The best shape of cluster for the Kondo lattice model on the square lattice of columnar dimers at n = 1

Spin-½ electrons move on an infinite two-dimensional lattice with sites A and B in each cell. Each site i also has a localized spin ½, labelled i′. Each cell's bonds, with the far end's cell offset in brackets, are of three types:
  α (dimers): A–B, with t = 1
  β (between dimers): B–A(1,0), with t = 0.8
  γ (between dimers): A–A(0,1), B–B(0,1), with t = 0.8
Each site has four bonds.

  H = −Σ_bonds t T_ij + Σ_sites J_K S_i·S_i′,

with T_ij = Σ_σ (c†_iσ c_jσ + h.c.) and S_i the spin at i. Here J_K = 2. There is n = 1 electron per site, and e is the ground-state energy per site.

Which of these clusters of five sites gives the highest lower bound on e? Sites are named by position, so B10 is site B of cell (1,0).
  (a) B00 A01 B01 B02 A11
  (b) A00 B00 B01 A10 B10
  (c) A00 B00 B01 A10 A11
  (d) A00 B00 A01 B01 A10

Bounds are rounded outwards (lower ones down, upper ones up). Gaps come from the printed numbers.

Averaging a ground state over the lattice's symmetries keeps its energy and gives equivalent terms equal means. All sites are equivalent. So if a cluster operator h has the same total coefficient, for each type of term, as one cell of H, then 2e = ⟨h⟩, which is at least the lowest level λ of h over all sectors of particle number and Sᶻ. Particle–hole symmetry makes a chemical potential unnecessary. A cluster's means refer to the lowest state of h, or to a mixture if there are several. A cell has one α bond, one β bond and two γ bonds, so with the sites numbered as listed, equal weights are:
cluster | bonds | shape | weight of a bond (α, β, γ) | of a site
(a) | α 23, β 35, γ 13 34 | star | 1, 1, 1 | 2/5
(b) | α 12 45, β 24, γ 23 | tree | 1/2, 1, 2 | 2/5
(c) | α 12, β 24 35, γ 23 45 | 4-ring, one dangling site | 1, 1/2, 1 | 2/5
(d) | α 12 34, β 25, γ 13 24 | 4-ring, one dangling site | 1/2, 1, 1 | 2/5

Upper bounds come from trial states. Uncorrelated sites, filled at random so as to minimize just the on-site terms, have energy −1.5. A Fermi sea among frozen local spins (hardly any net spin) gives e ≤ −1.5395. Separate strips holding 3/4 of the bonds, in matrix-product states of bond dimension 120, give e ≤ −1.8752. A gap is the distance from a lower bound to −1.8752, relative to the energy −1.5 + 1.8752 = 0.3752 gained over the uncorrelated sites.

N lists the particle numbers in one optimal mixture, with uncertified probabilities.
cluster | equal weights | optimized weights | gap | N | seconds
(a) | −2.5377 | −2.0880 | 57% | 5 (0.998), others (0.002) | 2
(b) | −2.8585 | −2.3467 | 126% | 5 | 5
(c) | −2.5807 | −2.3262 | 120% | 5 | 3
(d) | −2.4800 | −2.2921 | 111% | 5 | 3

Cluster (a) is best after optimization, while with equal weights (d) is best. More bonds do not settle it: (c) has 5, against 4 in (a). Reweighting helps (b) most, by 0.5118.

The weights of (b) round to
  h = −T_12 − 0.8 T_24 − 1.6 T_23 + 3.98 S_2·S_2′ + 0.02 S_3·S_3′.
With 0, 1, 2, … electrons the lowest levels are about 0.00, −4.03, −4.691, −4.693, −4.693, −4.693, −4.693, −4.693, −4.691, −4.03, 0.00. The proved minimum gives e ≥ −4.6934/2 = −2.3467.

The weights of (d) round to
  h = −0.76 T_12 − 0.24 T_34 − 0.8 T_25 − 0.24 T_13 − 1.36 T_24 + 0.09 S_1·S_1′ + 3.36 S_2·S_2′ + 0.36 S_3·S_3′ + 0.19 S_4·S_4′.
The levels are about 0.00, −3.42, −4.15, −4.48, −4.554, −4.584, −4.554, −4.48, −4.15, −3.42, 0.00. The proved minimum gives e ≥ −4.5843/2 ≥ −2.2922. A separate certificate, not shown, has less rounded coefficients, and its own minimum over all particle numbers gives −2.2921.

For (a), h is the sum over rows of the coefficient times the average of the operators.
operators | equal share | mean at equal shares (uncertified) | optimized coefficient, rounded
S_i·S_i′, total 4:
  S_1·S_1′, S_4·S_4′ | 2/5 | −0.59 | 0
  S_2·S_2′ | 1/5 | −0.46 | 0
  S_3·S_3′ | 1/5 | −0.15 | 4
  S_5·S_5′ | 1/5 | −0.59 | 0
The terms that leave no choice add −T_23 − 0.8 T_35 − 1.6(T_13 + T_34)/2.
The levels are about 0.00, −3.77, −4.176, −4.176, −4.176, −4.176, −4.176, −4.176, −4.176, −3.77, 0.00. The proved minimum gives e ≥ −4.1759/2 ≥ −2.0880. Equal weights let ⟨S_3·S_3′⟩ exceed ⟨S_5·S_5′⟩ by 0.44, and the optimum brings both to about −0.44.

The gap 0.2128 of (a) splits among the terms of H by the difference of their uncertified means:
term | coefficient per site | mean in the bound | in the best trial state | part of the gap
T_ij on α bonds | −0.5 | 0.83174 | 0.64190 | 0.095
T_ij on β bonds | −0.4 | 0.66514 | 0.00000 | 0.266
T_ij on γ bonds | −0.8 | 0.66541 | 0.49400 | 0.137
S_i·S_i′ | 2 | −0.43683 | −0.57955 | −0.285

Two shapes can share H, each adding its own λ. Pairing (a) with (d) gains nothing at this precision. No other pair was tried.

Result: −2.0880 ≤ e ≤ −1.8752, a gap of 57%. The lower bound comes from cluster (a), as worked above. The best mean-field energy found, −1.5395, is too high by 0.3357 to 0.5485.

With J_K set to zero, the optimized bounds become (a) −1.7089, (b) −2.0494, (c) −2.0125 and (d) −1.9404, so the lead is unchanged.